Lattice gas on the trillium lattice, with V₁, V₂, W₁ and W₂

The infinite trillium lattice has sites (2,1,−1), (0,0,0), (−1,2,1), (1,−1,2), repeated with periods (4,0,0), (0,4,0) and (0,0,4), with metric R² = x² + y² + z². Each site has an occupation n = 0 or 1, and H = Σ V nᵢnⱼ + Σ W nᵢnⱼnₖ, counting each pair once, with couplings labelled by symmetry class. W₁ acts on every image of the equilateral triangle (−2,1,−1), (0,0,0), (−1,2,1) (1 per site). W₂ acts on every image of the triangle (2,1,−1), (0,0,0), (−1,2,1) (6 per site).

class | R² | example | pairs per site
1 | 6 | (2,1,−1) to (0,0,0) | 3
2 | 14 | (0,0,0) to (3,2,1) | 6

Bound the least energy per site E₀ at each density θ from 0 to 1, for (V₁, V₂, W₁, W₂) = (8, 3, 2, −1), (5, 1, 2, −1) and (10, 2, 3, −3).

With spatial averages θ = ⟨n⟩, P = ⟨nᵢnⱼ⟩ and T = ⟨nᵢnⱼnₖ⟩, the energy per site is E = 3V₁P₁ + 6V₂P₂ + W₁T₁ + 6W₂T₂. An inequality that holds in every state of a small cluster can be averaged over all the cluster's symmetry images. That makes it a linear constraint on these moments in any configuration, periodic or not. Below, a, b, c, … are the values on a cluster's sites, in order, and brackets give the classes of their pairs. Coexisting domains of two structures attain the chord between their points (θ, E). Kanamori's method proves a chord to be E₀ by writing E minus the chord as a sum of nonnegative terms.

For (8, 3, 2, −1), E = 24P₁ + 18P₂ + 2T₁ − 6T₂. A search of periodic cells suggests these structures, with moments (θ, P₁, P₂, T₁, T₂):
I: the empty lattice; (0, 0, 0, 0, 0); E = 0
II: particles only where x ≡ 0 mod 4 (4-site cell, space group R32); (1/4, 0, 0, 0, 0); E = 0
III: particles only where z ≡ 0 mod 3 (12-site cell, space group P4₁2₁2); (1/3, 0, 1/9, 0, 0); E = 2
IV: particles only where y ≡ 1 mod 2 (4-site cell, space group C222₁); (1/2, 1/6, 1/6, 0, 0); E = 7
V: vacancies only where z ≡ 0 mod 3 (12-site cell, space group P4₁2₁2); (2/3, 1/3, 4/9, 0, 1/9); E = 46/3
VI: vacancies only where x ≡ 3 mod 4 (4-site cell, space group R32); (3/4, 1/2, 1/2, 1/4, 1/4); E = 20
VII: the full lattice; (1, 1, 1, 1, 1); E = 38

On the triangle a (2,1,−1), b (0,0,0), c (−1,2,1) [bc in class 1; abc in T₂], L₁ = ⟨bc(1−a)⟩ = P₁ − T₂ ≥ 0.
Chord I–II is exact, as E = 6L₁ + 18P₁ + 18P₂ + 2T₁ ≥ 0.
On the tetrahedron a (2,1,−1), b (0,0,0), c (−1,2,1), d (1,−1,2) [ab, bc, bd in class 1; ac, ad, cd in 2; abc, abd, bcd in T₂], L₂ = ⟨acd(1−b) + (1−a)(1−b)(1−c)(1−d)⟩ = 1 − 4θ + 3P₁ + 3P₂ − 3T₂ ≥ 0.
Chord II–III is exact, as E − (24θ − 6) = 6L₂ + 6P₁ + 2T₁ + 12T₂ ≥ 0.
On (−2,1,−1), (0,0,0), (−1,2,1) [all pairs in class 1], the integer N = a+b+c has ⟨N⟩ = 3θ and ⟨N²⟩ = 3θ + 6P₁, so (N−1)(N−2) ≥ 0 gives L₃ = 1 − 3θ + 3P₁ ≥ 0.
Chord III–IV is exact, as E − (30θ − 8) = 6L₂ + 2L₃ + 2T₁ + 12T₂ ≥ 0.
On (2,1,−1), (0,0,0), (−1,2,1) [ab, bc in 1; ac in 2; abc in T₂], L₄ = ⟨(1−a)(1−b)(1−c)⟩ = 1 − 3θ + 2P₁ + P₂ − T₂ ≥ 0.
On the tetrahedron a (0,0,0), b (3,2,1), c (1,3,2), d (2,1,3) [bc, bd, cd in 1; ab, ac, ad in 2], N = a+b+c+d has ⟨N⟩ = 4θ and ⟨N²⟩ = 4θ + 6P₁ + 6P₂, so (N−2)(N−3) ≥ 0 gives L₅ = 3 − 8θ + 3P₁ + 3P₂ ≥ 0.
Chord IV–V is exact, as E − (50θ − 18) = 6L₄ + 4L₅ + 2T₁ ≥ 0.
On (2,1,−1), (0,0,0) [in class 1], L₆ = ⟨(1−a)(1−b)⟩ = 1 − 2θ + P₁ ≥ 0.
On (−2,1,−1), (0,0,0), (−1,2,1) [all pairs in class 1; abc in T₁], ⟨a(1−b)(1−c) + b(1−a)(1−c) + c(1−a)(1−b)⟩ = 3θ − 6P₁ + 3T₁, so L₇ = θ − 2P₁ + T₁ ≥ 0.
Chord V–VI is exact, as E − (56θ − 22) = 6L₄ + 4L₅ + 4L₆ + 2L₇ ≥ 0.
On (0,0,0), (3,2,1) [in class 2], L₈ = ⟨(1−a)(1−b)⟩ = 1 − 2θ + P₂ ≥ 0.
Chord VI–VII is exact, as E − (72θ − 34) = 6L₄ + 16L₆ + 2L₇ + 12L₈ ≥ 0.

So at chemical potential μ the ground state has θ = 1/4 for 0 < μ < 24, θ = 1/3 for 24 < μ < 30, θ = 1/2 for 30 < μ < 50, θ = 2/3 for 50 < μ < 56 and θ = 3/4 for 56 < μ < 72. A linear program at fixed θ also bounds E₀, starting from the range that the one-site moment leaves each term alone (Fréchet's inequalities). The table gives its bound at the θ of II, III, IV, V and VI as larger clusters are admitted, and the worst gap there, relative to the 3 by which IV beats a random arrangement with the same θ, which has E = 10.

θ | 1/4 | 1/3 | 1/2 | 2/3 | 3/4 | gap
each term alone (Fréchet) | −3/2 | −2 | −3 | 10 | 17 | 333%
plus L on ≤ 3 sites | 0 | 0 | 6 | 14 | 20 | 67%
plus L on ≤ 4 sites | 0 | 2 | 7 | 46/3 | 20 | 0

For (5, 1, 2, −1), E = 15P₁ + 6P₂ + 2T₁ − 6T₂. The candidates are:
I: θ = 0, E = 0
II: θ = 1/4, E = 0
III: θ = 1/3, E = 2/3
IV: θ = 1/2, E = 7/2
V: θ = 2/3, E = 7
VII: θ = 1, E = 17

Chord I–II is exact, as E = 6L₁ + 9P₁ + 6P₂ + 2T₁ ≥ 0.
Chord II–III is exact, as E − (8θ − 2) = 2L₂ + 9P₁ + 2T₁ ≥ 0.
Chord III–IV is exact, as E − (17θ − 5) = 2L₂ + 3L₃ + 2T₁ ≥ 0.
Chord IV–V is exact, as E − (21θ − 7) = L₃ + 6L₄ + 2T₁ ≥ 0.
Chord V–VII is exact, as E − (30θ − 13) = 6L₄ + 7L₆ + 2L₇ ≥ 0.
So θ = 1/4 for 0 < μ < 8, θ = 1/3 for 8 < μ < 17, θ = 1/2 for 17 < μ < 21 and θ = 2/3 for 21 < μ < 30. At θ = 1/3 the linear program's bound, with Fréchet's inequalities always kept, drops from 2/3 to 0 without L₂. No other single L matters there.

For (10, 2, 3, −3), E = 30P₁ + 12P₂ + 3T₁ − 18T₂. The candidates are:
I: θ = 0, E = 0
II: θ = 1/4, E = 0
III: θ = 1/3, E = 4/3
VIII: particles only where 2x + 2y + z ≡ 0, 1, 3, 4, 5, 11 mod 12 (12-site cell, space group P3₂21); (1/2, 1/6, 1/4, 0, 1/12); E = 13/2
IX: vacancies only at (2,1,−1), (0,0,0), (−1,−2,1), (3,−2,1), (1,3,2), (−2,1,3), (0,0,4), with periods (4,4,4), (4,−4,4), (−4,4,4) (16-site cell, space group R32); (9/16, 1/4, 3/8, 0, 3/16); E = 69/8
VII: θ = 1, E = 27

Chord I–II is exact, as E = 18L₁ + 12P₁ + 12P₂ + 3T₁ ≥ 0.
Chord II–III is exact, as E − (16θ − 4) = 6L₁ + 4L₂ + 12P₁ + 3T₁ ≥ 0.
On a (2,1,−1), b (0,0,0), c (4,0,0), d (3,−2,1), e (3,2,1), f (1,−1,2), g (2,1,3), add these lines, whose means follow the arrows:
  −2(b + d + g) − 3f − 4(a + c + e) → −21θ
  3(ac + ae + ce) + 2(ab + bf + cd + df + eg + fg) → 21P₁
  2(ad + be + cg) + af + cf + ef → 9P₂
  −(abf + bdf + bfg + cdf + dfg + efg) − 3(abe + acd + ceg) → −15T₂
Over 2⁷ states the least sum is −6, so L₉ = 2 − 7θ + 7P₁ + 3P₂ − 5T₂ ≥ 0.
Chord III–VIII is exact, as E − (31θ − 9) = L₂ + 2L₃ + 3L₉ + 3T₁ ≥ 0.
On a (2,1,−1), b (0,0,0), c (4,0,0), d (3,−2,1), e (3,2,1), f (2,1,3), add:
  −3(a + c + e) → −9θ
  3(ac + ae + ce) + 2(ab + cd + ef) → 15P₁
  ad + be + cf − (bd + bf + df) → 0, in class 2
  −3(abe + acd + cef) → −9T₂
Over 2⁶ states the least sum is −3, so L₁₀ = 1 − 3θ + 5P₁ − 3T₂ ≥ 0.
Chord VIII–IX is not proved: E − (34θ − 158/15) = (8/15)L₃ + (24/5)L₄ + (12/5)L₉ + (2/5)L₁₀ + 3T₁ ≥ 0 falls 1/30 short, at moments (8/15, 1/5, 1/3, 0, 2/15) for which no structure was found.
On the tetrahedron a (0,0,0), b (3,2,1), c (1,3,2), d (2,1,3) [ab, ac, ad in class 2; bcd in T₁], L₁₁ = ⟨ab(1−c)(1−d) + a(1−b)(1−d) + a(1−b)(1−c) + bcd(1−a)⟩ = 2θ − 3P₂ + T₁ ≥ 0.
On the sites of L₉, add:
  −(a + c + e) − 3f − 4(b + d + g) → −18θ
  3(bf + df + fg) + 2(ab + cd + eg) − (ac + ae + ce) → 12P₁
  2(bd + bg + dg) + ad + be + cg → 9P₂
  3ace → 3T₁
  −(abe + abf + acd + cdf + ceg + efg) − 2(bdf + bfg + dfg) → −12T₂
Over 2⁷ states the least sum is −6, so L₁₂ = 2 − 6θ + 4P₁ + 3P₂ + T₁ − 4T₂ ≥ 0.
Chord IX–VII is exact, as E − (42θ − 15) = 12L₄ + (3/2)L₁₁ + (3/2)L₁₂ ≥ 0.
So θ = 1/4 for 0 < μ < 16 and θ = 1/3 for 16 < μ < 31. This leaves out the structures next to an unproved chord.

The searches whose results were kept took 1 s.